# A lower bound that keeps the on-site repulsion, by freezing one spin at a time: one C–N σ bond and one N–N σ bond of methylhydrazine

Methylhydrazine (CH₆N₂, SMILES CNN, with its heavy atoms numbered from the left). Bond lengths in Å: C–N2 1.45; N2–N3 1.42. We keep 4 electrons in 4 atom-centred combinations of RHF/cc-pVDZ orbitals, and freeze the other 22. They are 1 = sp(N2→N3), 2 = sp(N3→N2), 3 = sp(C→N2), 4 = sp(N2→C). Only the Coulomb integrals (pp|qq) and the larger exchange integrals (pq|pq) are kept, and the mean field of the others is included in h.

H = Σ h_pq E_pq + ½ Σ (pq|rs) (E_pq E_rs − δ_qr E_ps), where E_pq = a†_p↑ a_q↑ + a†_p↓ a_q↓. It is defined by these rounded integrals, in millihartree, with h_pq = h_qp and (pq|rs) = (qp|rs) = (rs|pq). Any others are zero.
h11 = −2255, h22 = −1795, h33 = −1589, h44 = −2294, h12 = −453, h13 = −28, h14 = −113, h23 = −60, h24 = −61, h34 = −456
(11|11) = 919, (11|22) = 532, (11|33) = 391, (11|44) = 745, (22|22) = 900, (22|33) = 268, (22|44) = 396, (33|33) = 770, (33|44) = 522, (44|44) = 952
(14|14) = 70

Proved bounds are rounded outwards, gaps and percentages come from the printed bounds, and a number after “at most” is rounded up. Means, estimates and other approximate numbers below are rounded one at a time, so a list of them can miss its exact total in the last digit, and one that shows as zero may just be small.

The aim is to bound the lowest energy E of 4 electrons from below, by an argument whose matrices have only one row for each orbital. Write n1 = E_11, T12 = E_12 + E_21 and so on, and |A|² = A†A.

## A trial state

For an upper bound use a Gutzwiller state ψ. Start from the determinant with these molecular orbitals, given as unnormalized combinations of orbitals 1 to 4:
two electrons in each of (16, 20, −1, 0) and (0, 0, 20, 19)
Expand it in occupations of the original orbitals, and multiply each term by g_p for every doubly occupied p, with g = (1, 0.65, 0.7, 1).
Summing exactly over its 25 determinants gives, for the occupations and the main hops,
⟨n1⟩ ≈ 0.99, ⟨n2⟩ ≈ 1.01, ⟨n3⟩ ≈ 0.90, ⟨n4⟩ ≈ 1.11, ⟨T12⟩ ≈ 1.95, ⟨T14⟩ ≈ 0.05, ⟨T23⟩ ≈ −0.06, ⟨T24⟩ ≈ 0.05, ⟨T34⟩ ≈ 1.96
The one-electron part of H has the mean −9784.67 and the repulsion 3163.36, both rounded up, so E ≤ −6621.3.

## Dropping the fluctuations

Measure the charges from round values near their means, δn = n − (1, 1, 0.9, 1.1), and let W = ½ Σ (pp|qq) δn_p δn_q, summed over all p and q. Each exchange integral contributes ½ (pq|pq)(T_pq² − n_p − n_q) to H. Centre its square in the same way, and let
X = 35(T14 − 0.1)²
Then
H − W − X = −4694.64 − 127.1 n1 − 136.2 n2 − 47.8 n3 − 147 n4 − 453 T12 − 28 T13 − 106 T14 − 60 T23 − 61 T24 − 456 T34
Call the matrix of this one-electron operator F. Its eigenvalues, rounded down and checked exactly, are −701.2, −440.9, 298.5 and 385.3. The Coulomb matrix (pp|qq) is positive definite, so dropping W and X and filling the lowest levels gives Onsager's bound, E ≥ −4694.64 − 2·701.2 − 2·440.9 = −6978.84.

That is about 357.5 below the upper bound, and ⟨W⟩ in ψ accounts for 287.4 of it, because hopping keeps the charges fluctuating:
⟨δn1²⟩ ≈ 0.39, ⟨δn2²⟩ ≈ 0.39, ⟨δn3²⟩ ≈ 0.41, ⟨δn4²⟩ ≈ 0.41

## How much on-site repulsion can be kept

The next argument can handle on-site terms ½ u_p δn_p², so take as much of them out of W as leaves the rest a sum of squares. Then Σ u_p c_p² can't exceed Σ (pp|qq) c_p c_q for any charges c that add up to zero. The tightest limits from moving one charge between two orbitals, along with the tightest for each orbital, are
u1 + u2 ≤ 755, u1 + u4 ≤ 381, u3 + u4 ≤ 678
W is smallest on a pattern of charges near c = (3, −1, 1, −3), which gives the limit 9 u1 + u2 + u3 + 9 u4 ≤ 2961.
Each unit of u_p gains about ½ ⟨δn_p²⟩, and the estimates here use unrounded values. Equal values can go up to about 148, for an estimated gain of 119. By this estimate, it is better to spend where the fluctuation is largest for its coefficient in these limits. Within the limits from every possible c, we maximize a weighted sum of the √(u_p + ū), where ū is the limit for equal values. We try weighting by the fluctuations, and then by how fast each u_p raises the next argument's bound, and keep the u with the higher bound. Tuning numerically gives
u = (88, 416, 380, 76), with an estimated gain of 192.
With these values, the rest of W is smallest on a pattern of charges near c = (−1, 1, −1, 1), which gives the limit u1 + u2 + u3 + u4 ≤ 981.
The δn add up to zero, so eliminate δn4 from W′ = W − ½ Σ u_p δn_p² and complete the square in each of the others in turn. The weights are about 109, 120 and 4.4, all positive, so W′ ≥ 0, and dropping it leaves a Hubbard model.

## Freezing one spin at a time

Let z_p = n_p − 1 and s_pσ = 2 a†_pσ a_pσ − 1, which is ±1. Then ½ u_p z_p² = Δ_p (1 + s_p↑ s_p↓), with Δ = u/4. Following Langer and Mattis, give half of this interaction to each spin. The up electrons then move in a potential ±Δ_p that the down electrons set:
K↑ = Σ M_pq (a†_p↑ a_q↑ − ½ δ_pq), with M_pq = f_pq + δ_pq Δ_p s_p↓,
and likewise for K↓. Off the diagonal, f = F. On it, f_pp = F_pp − u_p z̄_p − μ − v_p, where z̄ = z − δn is roughly the mean of z, and μ is a chemical potential, which is tuned, and usually puts zero between the filled and empty eigenvalues of f, or near a half-filled one. The terms v_p z_p are held back to cancel ones that the squares will produce, so v is adjusted to match those, both before and after the squares are rounded. Take
Δ = (22, 104, 95, 19)
z̄ = (0, 0, −0.1, 0.1)
μ = −99
v = (0.9, 1.8, 10.2, −3.6)
Then f has the diagonal (−29, −39, 79, −52). The constant gains tr F + Σ Δ + ½ Σ u z̄² + μ Σ z, and becomes −4694.64 − 458.1 + 240 + 2.28 = −4910.46. So
H ≥ K↑ + K↓ − 4910.46 + 0.9 z1 + 1.8 z2 + 10.2 z3 − 3.6 z4

For two vectors χ and φ, let C = Σ χ_p a_p↑ and B = Σ (Mφ)_p a_p↑. The s_p↓ commute with every a_q↑, so B†B + BB† is just |Mφ|², and the terms with six fermion operators cancel between these two squares:
|wC + B|² + |wC† − B†|² = w² |χ|² + |Mφ|² + w ([C†, B] + [B†, C])
If the χ and φ run over dual bases, the commutators add up to 4K↑. Since s² = 1, |Mφ|² = φ·Qφ + 2 Σ Δ_p φ_p (fφ)_p s_p↓, where Q = f² + Δ². So, dividing by 4w and adding the two spins,
K↑ + K↓ ≥ −Σ (w |χ|² + φ·Qφ/w)/2 − Σ r_p z_p, with r_p = Δ_p Σ φ_p (fφ)_p/w,
where the unlabelled sums run over the basis, and each member has its own w > 0. Call the first sum the cost. The lower triangle of Q, rounded, is
1: 218554
2: 38950, 224867
3: 74116, 38100, 227586
4: 48987, 80929, −5684, 225958

## Choosing the basis

The simplest choice makes χ = φ each orbital in turn, with w = √Q_pp. The cost is then about 467 + 474 + 477 + 475 = 1893, which would give about −6803 if the terms in z still cancelled. That wastes the off-diagonal part of Q. Replacing the basis vector φ⁽ᵏ⁾ by φ⁽ᵏ⁾ − x φ⁽ʲ⁾, and χ⁽ʲ⁾ by χ⁽ʲ⁾ + x χ⁽ᵏ⁾, keeps the bases dual. To second order it is best at x = Q_jk/(w_j (w_j + w_k)), where it gains Q_jk²/(2 w_j w_k (w_j + w_k)). These are the pairs with a Q_jk that is not rounded to zero, or the twelve largest if there are more, worked out from the unrounded Q.

| j, k | x | estimated gain |
| --- | --- | --- |
| 1, 2 | 0.09 | 3.6 |
| 1, 3 | 0.17 | 13.0 |
| 1, 4 | 0.11 | 5.7 |
| 2, 3 | 0.08 | 3.4 |
| 2, 4 | 0.18 | 15.3 |
| 3, 4 | −0.01 | 0.1 |

No basis can bring the cost below the trace of √Q, which is about 1853. That is reached when Σ w χχᵀ = √Q, so take the χ from completing squares in √Q, which to first order gives the x above. We choose the basis before the last adjustment of v, and so with a Q slightly different from the one shown. The dual vectors φ form a triangular matrix. Round it to one decimal, move entries below its diagonal by 0.1 where that lowers the cost, and drop those that gain almost nothing. The χ are then the exact duals of the φ, and are shown rounded. Each w is near √(φ·Qφ/|χ|²), and each cost (w |χ|² + φ·Qφ/w)/2 is rounded up.

| φ | χ | φ·Qφ | w | cost |
| --- | --- | --- | --- | --- |
| (1, 0, 0, 0) | (1, 0.1, 0.21, 0.1) | 218554 | 453 | 482.3 |
| (−0.1, 1, 0, 0) | (0, 1, 0.1, 0.19) | 219263 | 458 | 479 |
| (−0.2, −0.1, 1, 0) | (0, 0, 1, −0.1) | 202868 | 448 | 452.7 |
| (−0.1, −0.2, 0.1, 1) | (0, 0, 0, 1) | 194660 | 441 | 441.3 |

They give r ≈ (0.60, 1.29, 9.88, −3.22). Since |z_p| ≤ 1, what is left of Σ (v_p − r_p) z_p is at least −1.6. Hence
E ≥ −4910.46 − 482.3 − 479 − 452.7 − 441.3 − 1.6 = −6767.36
which closes 59% of the gap between Onsager's bound and the upper bound.

## Where the slack is

The lower bound is at most 146.1 below the upper bound. Evaluating each nonnegative part in ψ shows where that slack lies.

| part | slack |
| --- | --- |
| W′, the repulsion that was dropped | 94.9 |
| X, the exchange squares | 35.1 |
| the squares of the first row | 6.8 |
| the squares of the second row | 0.8 |
| the squares of the third row | 1.5 |
| the squares of the fourth row | 5.1 |
| rounding, and the leftover terms in z | 1.8 |
| rounding of the total and of the rows above | 0.1 |

## Result

So, rounding outwards, −6767.4 ≤ E ≤ −6621.3 is proved for this Hamiltonian. The window is 146.1 millihartree wide. Diagonalizing in floating point gives E ≈ −6625.7, which isn't part of the proof.

# The same method for one C–N σ bond and one N–N σ bond of methylhydrazine with its N2–N3 bond stretched to 1.65 Å

Methylhydrazine (CH₆N₂, SMILES CNN, with its heavy atoms numbered from the left), with its N2–N3 bond stretched from 1.42 to 1.65 Å. Bond lengths in Å: C–N2 1.45. We keep 4 electrons in 4 atom-centred combinations of RHF/cc-pVDZ orbitals, and freeze the other 22. They are 1 = sp(N2→N3), 2 = sp(N3→N2), 3 = sp(C→N2), 4 = sp(N2→C). Only the Coulomb integrals (pp|qq) and the larger exchange integrals (pq|pq) are kept, and the mean field of the others is included in h.

H = Σ h_pq E_pq + ½ Σ (pq|rs) (E_pq E_rs − δ_qr E_ps), where E_pq = a†_p↑ a_q↑ + a†_p↓ a_q↓. It is defined by these rounded integrals, in millihartree, with h_pq = h_qp and (pq|rs) = (qp|rs) = (rs|pq). Any others are zero.
h11 = −2103, h22 = −1598, h33 = −1564, h44 = −2236, h12 = −285, h13 = −4, h14 = −101, h23 = −41, h24 = −45, h34 = −455
(11|11) = 835, (11|22) = 443, (11|33) = 389, (11|44) = 724, (22|22) = 814, (22|33) = 245, (22|44) = 345, (33|33) = 771, (33|44) = 522, (44|44) = 951
(14|14) = 70

The aim is to bound the lowest energy E of 4 electrons from below, by an argument whose matrices have only one row for each orbital.

## A trial state

For an upper bound use a Gutzwiller state ψ. Start from the determinant with these molecular orbitals, given as unnormalized combinations of orbitals 1 to 4:
two electrons in each of (8, 10, −1, 0) and (0, 0, 1, 1)
Expand it in occupations of the original orbitals, and multiply each term by g_p for every doubly occupied p, with g = (0.9, 0.6, 0.7, 1).
Summing exactly over its 25 determinants gives, for the occupations and the main hops,
⟨n1⟩ ≈ 0.98, ⟨n2⟩ ≈ 1.01, ⟨n3⟩ ≈ 0.86, ⟨n4⟩ ≈ 1.15, ⟨T12⟩ ≈ 1.90, ⟨T14⟩ ≈ 0.11, ⟨T34⟩ ≈ 1.94
The one-electron part of H has the mean −9027.726 and the repulsion 2976.922, both rounded up, so E ≤ −6050.8.

## Dropping the fluctuations

Measure the charges from round values near their means, δn = n − (1, 1, 0.9, 1.1), and let W = ½ Σ (pp|qq) δn_p δn_q, summed over all p and q. Each exchange integral contributes ½ (pq|pq)(T_pq² − n_p − n_q) to H. Centre its square in the same way, and let
X = 35(T14 − 0.1)²
Then
H − W − X = −4418.74 − 131 n1 − 148 n2 − 47.4 n3 − 161.6 n4 − 285 T12 − 4 T13 − 94 T14 − 41 T23 − 45 T24 − 455 T34
Its eigenvalues, rounded down and checked exactly, are −611.6, −378.5, 137.2 and 364.7. The Coulomb matrix (pp|qq) is positive definite, so dropping W and X and filling the lowest levels gives Onsager's bound, E ≥ −4418.74 − 2·611.6 − 2·378.5 = −6398.94.

That is about 348.1 below the upper bound, and ⟨W⟩ in ψ accounts for 272.6 of it, because hopping keeps the charges fluctuating:
⟨δn1²⟩ ≈ 0.35, ⟨δn2²⟩ ≈ 0.35, ⟨δn3²⟩ ≈ 0.41, ⟨δn4²⟩ ≈ 0.41

## How much on-site repulsion can be kept

The next argument can handle on-site terms ½ u_p δn_p², so take as much of them out of W as leaves the rest a sum of squares. Then Σ u_p c_p² can't exceed Σ (pp|qq) c_p c_q for any charges c that add up to zero. The tightest limits from moving one charge between two orbitals, along with the tightest for each orbital, are
u1 + u2 ≤ 763, u1 + u4 ≤ 338, u3 + u4 ≤ 678
W is smallest on a pattern of charges near c = (3, −1, 1, −3), which gives the limit 9 u1 + u2 + u3 + 9 u4 ≤ 2751.
Equal values can go up to about 136, for an estimated gain of 103. Tuning numerically gives
u = (76, 412, 384, 80), with an estimated gain of 180.
With these values, the rest of W is smallest on a pattern of charges near c = (−1, 1, −1, 1), which gives the limit u1 + u2 + u3 + u4 ≤ 971.
The δn add up to zero, so eliminate δn4 from W′ = W − ½ Σ u_p δn_p² and complete the square in each of the others in turn. The weights are about 91, 127 and 1.9, all positive, so W′ ≥ 0, and dropping it leaves a Hubbard model.

## Freezing one spin at a time

Take
Δ = (19, 103, 96, 20)
z̄ = (0, 0, −0.1, 0.1)
μ = −121
v = (1, 1, 13, −3.6)
Then f has the diagonal (−11, −28, 99, −45). The constant gains tr F + Σ Δ + ½ Σ u z̄² + μ Σ z, and becomes −4418.74 − 488 + 238 + 2.32 = −4666.42. So
H ≥ K↑ + K↓ − 4666.42 + z1 + z2 + 13 z3 − 3.6 z4

The lower triangle of Q, rounded, is
1: 90559
2: 15509, 96324
3: 54103, 18704, 227739
4: 19909, 48730, −22349, 220311

## Choosing the basis

The simplest choice makes χ = φ each orbital in turn, with w = √Q_pp. The cost is then about 301 + 310 + 477 + 469 = 1557, which would give about −6223 if the terms in z still cancelled. That wastes the off-diagonal part of Q. These are the pairs with a Q_jk that is not rounded to zero, or the twelve largest if there are more, worked out from the unrounded Q.

| j, k | x | estimated gain |
| --- | --- | --- |
| 1, 2 | 0.08 | 2.1 |
| 1, 3 | 0.23 | 13.1 |
| 1, 4 | 0.09 | 1.8 |
| 2, 3 | 0.08 | 1.5 |
| 2, 4 | 0.20 | 10.5 |
| 3, 4 | −0.05 | 1.2 |

No basis can bring the cost below the trace of √Q, which is about 1526. That is reached when Σ w χχᵀ = √Q, so take the χ from completing squares in √Q, which to first order gives the x above.

| φ | χ | φ·Qφ | w | cost |
| --- | --- | --- | --- | --- |
| (1, 0, 0, 0) | (1, 0.1, 0.21, 0.099) | 90559 | 292 | 310.4 |
| (−0.1, 1, 0, 0) | (0, 1, 0.1, 0.19) | 94128 | 300 | 313.8 |
| (−0.2, −0.1, 1, 0) | (0, 0, 1, −0.1) | 207563 | 453 | 457.9 |
| (−0.1, −0.2, 0.1, 1) | (0, 0, 0, 1) | 198193 | 445 | 445.2 |

They give r ≈ (1.0, 0.4, 12.6, −3.2). Since |z_p| ≤ 1, what is left of Σ (v_p − r_p) z_p is at least −1.4. Hence
E ≥ −4666.42 − 310.4 − 313.8 − 457.9 − 445.2 − 1.4 = −6195.12
which closes 59% of the gap between Onsager's bound and the upper bound.

## Where the slack is

The lower bound is at most 144.4 below the upper bound.

| part | slack |
| --- | --- |
| W′, the repulsion that was dropped | 92.2 |
| X, the exchange squares | 34.9 |
| the squares of the first row | 8.7 |
| the squares of the second row | 1.2 |
| the squares of the third row | 1.5 |
| the squares of the fourth row | 4.4 |
| rounding, and the leftover terms in z | 1.4 |
| rounding of the total and of the rows above | 0.1 |

## Result

So, rounding outwards, −6195.2 ≤ E ≤ −6050.8 is proved for this Hamiltonian. The window is 144.4 millihartree wide. Diagonalizing in floating point gives E ≈ −6056.1, which isn't part of the proof.

# The same method for one C–N σ bond and one N–N σ bond of methylhydrazine with its N2–N3 bond stretched to 3.55 Å

Methylhydrazine (CH₆N₂, SMILES CNN, with its heavy atoms numbered from the left), with its N2–N3 bond stretched from 1.42 to 3.55 Å. Bond lengths in Å: C–N2 1.45. We keep 4 electrons in 4 atom-centred combinations of RHF/cc-pVDZ orbitals, and freeze the other 22. They are 1 = p(N2→N3), 2 = p(N3→N2), 3 = sp(C→N2), 4 = sp(N2→C). Only the Coulomb integrals (pp|qq) and the larger exchange integrals (pq|pq) are kept, and the mean field of the others is included in h.

H = Σ h_pq E_pq + ½ Σ (pq|rs) (E_pq E_rs − δ_qr E_ps), where E_pq = a†_p↑ a_q↑ + a†_p↓ a_q↓. It is defined by these rounded integrals, in millihartree, with h_pq = h_qp and (pq|rs) = (qp|rs) = (rs|pq). Any others are zero.
h11 = −1661, h22 = −932, h33 = −1462, h44 = −1982, h12 = −32, h13 = 14, h14 = −15, h23 = −5, h24 = 4, h34 = −452
(11|11) = 657, (11|22) = 169, (11|33) = 390, (11|44) = 674, (22|22) = 629, (22|33) = 142, (22|44) = 159, (33|33) = 773, (33|44) = 519, (44|44) = 943
(14|14) = 64

The aim is to bound the lowest energy E of 4 electrons from below, by an argument whose matrices have only one row for each orbital.

## A trial state

For an upper bound use a Gutzwiller state ψ. Start from the determinant with these molecular orbitals, given as unnormalized combinations of orbitals 1 to 4:
two electrons in each of (7, 20, 0, 0) and (0, 0, 19, 20)
Expand it in occupations of the original orbitals, and multiply each term by g_p for every doubly occupied p, with g = (0.35, 0.05, 0.75, 0.9).
Summing exactly over its 16 determinants gives, for the occupations and the main hops,
⟨n1⟩ ≈ 1.00, ⟨n2⟩ ≈ 1.00, ⟨n3⟩ ≈ 0.89, ⟨n4⟩ ≈ 1.11, ⟨T14⟩ ≈ 0.00, ⟨T34⟩ ≈ 1.95
The one-electron part of H has the mean −6992.6 and the repulsion 2207.7, both rounded up, so E ≤ −4784.9.

## Dropping the fluctuations

Measure the charges from round values near their means, δn = n − (1, 1, 0.9, 1.1), and let W = ½ Σ (pp|qq) δn_p δn_q, summed over all p and q. Each exchange integral contributes ½ (pq|pq)(T_pq² − n_p − n_q) to H. Centre its square in the same way, and let
X = 32 T14²
Then
H − W − X = −3604.49 − 103.1 n1 − 145.8 n2 − 49.9 n3 − 148.1 n4 − 32 T12 + 14 T13 − 15 T14 − 5 T23 + 4 T24 − 452 T34
Its eigenvalues, rounded down and checked exactly, are −553.7, −163, −87 and 356.6. The Coulomb matrix (pp|qq) is positive definite, so dropping W and X and filling the lowest levels gives Onsager's bound, E ≥ −3604.49 − 2·553.7 − 2·163 = −5037.89.

That is about 253.0 below the upper bound, and ⟨W⟩ in ψ accounts for 143.8 of it, because hopping keeps the charges fluctuating:
⟨δn1²⟩ ≈ 0.02, ⟨δn2²⟩ ≈ 0.02, ⟨δn3²⟩ ≈ 0.40, ⟨δn4²⟩ ≈ 0.40

## How much on-site repulsion can be kept

The next argument can handle on-site terms ½ u_p δn_p², so take as much of them out of W as leaves the rest a sum of squares. Then Σ u_p c_p² can't exceed Σ (pp|qq) c_p c_q for any charges c that add up to zero. The tightest limits from moving one charge between two orbitals, along with the tightest for each orbital, are
u1 + u2 ≤ 948, u1 + u3 ≤ 650, u1 + u4 ≤ 252, u3 + u4 ≤ 678
W is smallest on a pattern of charges near c = (5, −1, 0, −4), which gives the limit 25 u1 + u2 + 16 u4 ≤ 4764.
Equal values can go up to about 112, for an estimated gain of 47. Tuning numerically gives
u = (100, 548, 380, 40), with an estimated gain of 90.
With these values, the rest of W is smallest on a pattern of charges near c = (1, −1, 1, −1), which gives the limit u1 + u2 + u3 + u4 ≤ 1092.
The δn add up to zero, so eliminate δn4 from W′ = W − ½ Σ u_p δn_p² and complete the square in each of the others in turn. The weights are about 56, 78 and 8.7, all positive, so W′ ≥ 0, and dropping it leaves a Hubbard model.

## Freezing one spin at a time

Take
Δ = (25, 137, 95, 10)
z̄ = (0, 0, −0.1, 0.1)
μ = −111
v = (2.9, −16.8, 16.1, −1.1)
Then f has the diagonal (5, −18, 83, −40). The constant gains tr F + Σ Δ + ½ Σ u z̄² + μ Σ z, and becomes −3604.49 − 446.9 + 267 + 2.1 = −3782.29. So
H ≥ K↑ + K↓ − 3782.29 + 2.9 z1 − 16.8 z2 + 16.1 z3 − 1.1 z4

The lower triangle of Q, rounded, is
1: 2095
2: 286, 20158
3: 8172, −2581, 220439
4: −5931, 2508, −19666, 206245

## Choosing the basis

The simplest choice makes χ = φ each orbital in turn, with w = √Q_pp. The cost is then about 46 + 142 + 470 + 454 = 1112, which would give about −4894 if the terms in z still cancelled. That wastes the off-diagonal part of Q. These are the pairs with a Q_jk that is not rounded to zero, or the twelve largest if there are more, worked out from the unrounded Q.

| j, k | x | estimated gain |
| --- | --- | --- |
| 1, 2 | 0.03 | 0.0 |
| 1, 3 | 0.35 | 3.0 |
| 1, 4 | −0.26 | 1.7 |
| 2, 3 | −0.03 | 0.1 |
| 2, 4 | 0.03 | 0.1 |
| 3, 4 | −0.05 | 1.0 |

No basis can bring the cost below the trace of √Q, which is about 1106. That is reached when Σ w χχᵀ = √Q, so take the χ from completing squares in √Q, which to first order gives the x above.

| φ | χ | φ·Qφ | w | cost |
| --- | --- | --- | --- | --- |
| (1, 0, 0, 0) | (1, 0, 0.4, −0.3) | 2095 | 41 | 51.2 |
| (0, 1, 0, 0) | (0, 1, 0, 0) | 20158 | 142 | 142 |
| (−0.4, 0, 1, 0) | (0, 0, 1, 0) | 214237 | 463 | 462.9 |
| (0.3, 0, 0, 1) | (0, 0, 0, 1) | 202875 | 450 | 450.5 |

They give r ≈ (2.56, −17.37, 15.88, −0.99). Since |z_p| ≤ 1, what is left of Σ (v_p − r_p) z_p is at least −1.3. Hence
E ≥ −3782.29 − 51.2 − 142 − 462.9 − 450.5 − 1.3 = −4890.19
which closes 58% of the gap between Onsager's bound and the upper bound.

## Where the slack is

The lower bound is at most 105.3 below the upper bound.

| part | slack |
| --- | --- |
| W′, the repulsion that was dropped | 54.2 |
| X, the exchange squares | 32.0 |
| the squares of the first row | 8.6 |
| the squares of the second row | 1.3 |
| the squares of the third row | 0.8 |
| the squares of the fourth row | 6.9 |
| rounding, and the leftover terms in z | 1.4 |
| rounding of the total and of the rows above | 0.1 |

## Result

So, rounding outwards, −4890.2 ≤ E ≤ −4784.9 is proved for this Hamiltonian. The window is 105.3 millihartree wide. Diagonalizing in floating point gives E ≈ −4788.1, which isn't part of the proof.